The magnetization curve of the spin-1 Heisenberg double comb

Each cell n ∈ ℤ has spins aₙ, bₙ and cₙ of length 1 (ħ = 1), and

H = H₀ − h Sᶻ_total, with H₀ = Σₙ [bₙ·bₙ₊₁ + aₙ·bₙ + bₙ·cₙ].

Bound M, the ground state's Sᶻ per cell, for h ≥ 0.

Bounds on energies, M and h are rounded outwards (lower ones down, upper ones up). Widths come from the printed bounds.

Let e(h) be the ground-state energy per cell. At h = 4, the translates of

K = b₁·b₂ + a₂·b₂ + b₁·c₁ − 4 aᶻ₂ − 2 bᶻ₁ − 2 bᶻ₂ − 4 cᶻ₁

add up to H. The lowest sectors of K begin at −8.902 for total Sᶻ = 1 (16 states), −10.378 for 2 (10), −10.236 for 3 (4) and −9 for 4 (1). So e(4) ≥ −10.378.

Below, L ≤ e comes in the same way from clusters of up to seven spins, with optimized weights. These are separate certificates, which are not printed, and L(4) = −10.149 improves on the bound from K. A matrix-product state with ⟨H₀⟩ ≤ ε and magnetization m (both rounded safely) gives e ≤ U = ε − hm, rounded up. Reversing all spins shows that M ≥ 0 for h > 0. A ground state at h is a trial state at h′, so (h′ − h)M ≤ U(h) − L(h′), and the best h′ on each side gives the last column. A cluster certificate proves M = 3 for h > 6.373.

h | ε | m | U | L | proved M
0 | −3.7133 | 0 | −3.7133 | −3.829 | within ±0.72
0.5 | −3.513 | 0.8405 | −3.9332 | −4.072 | 0.20 to 1.39
1 | −3.2024 | 1.2699 | −4.4723 | −4.625 | 0.80 to 1.67
1.5 | −2.8901 | 1.5233 | −5.175 | −5.344 | 1.10 to 1.87
2 | −2.5545 | 1.7158 | −5.9861 | −6.141 | 1.36 to 2.03
2.5 | −2.188 | 1.8792 | −6.886 | −7.043 | 1.54 to 2.16
3 | −1.8274 | 2.0111 | −7.8607 | −8.014 | 1.71 to 2.29
3.5 | −1.4151 | 2.1381 | −8.8984 | −9.038 | 1.85 to 2.39
4 | −0.9443 | 2.2636 | −9.9987 | −10.149 | 1.98 to 2.49
4.5 | −0.394 | 2.393 | −11.1625 | −11.304 | 2.12 to 2.64
5 | 0.2408 | 2.5266 | −12.3922 | −12.479 | 2.24 to 2.74
5.5 | 0.929 | 2.6578 | −13.6889 | −13.798 | 2.41 to 2.82
6 | 1.7041 | 2.7924 | −15.0503 | −15.127 | 2.57 to 2.90
6.5 | 3 | 3 | −16.5 | −16.5 | 3

The trial magnetization rises at every step of this grid until it saturates.

At h = 3, the rows 2 and 4 give (−6.141 + 7.8607)/1 ≤ M ≤ (−7.8607 + 10.149)/1. That interval depends on the cluster (a run of sites in the order a₁, b₁, c₁, a₂, …) as follows.

best of up to three clusters of each length, by the sum of both L | L(2) | L(4) | M(3) | width, as a part of saturation | time
b₁…b₂ | −6.518 | −10.378 | 1.34 to 2.52 | 39% | 0.05 s
a₁…b₂ | −6.436 | −10.369 | 1.42 to 2.51 | 36% | 0.1 s
a₁…c₂ | −6.361 | −10.361 | 1.49 to 2.51 | 34% | 0.1 s
first table (up to 7 spins) | −6.141 | −10.149 | 1.71 to 2.29 | 19% | 0.4 s

The rounded table can't prove an exactly flat plateau, but it limits how wide one can be. A state of magnetization M has ⟨H₀⟩ ≥ L + hM for every row of the first table. To be a ground state it must lie at or below every trial energy, which is possible only between the fields listed here for chosen values of M.

M | ⟨H₀⟩ ≥ | lowest h | highest h
0 | −3.829 | 0 | (−3.513 + 3.829)/0.8405 ≤ 0.38
1 | −3.572 | (−3.572 + 3.7133)/1 ≥ 0.14 | (−2.8901 + 3.572)/(1.5233 − 1) ≤ 1.31
2 | −2.014 | (−2.014 + 2.5545)/(2 − 1.7158) ≥ 1.90 | (−0.9443 + 2.014)/(2.2636 − 2) ≤ 4.06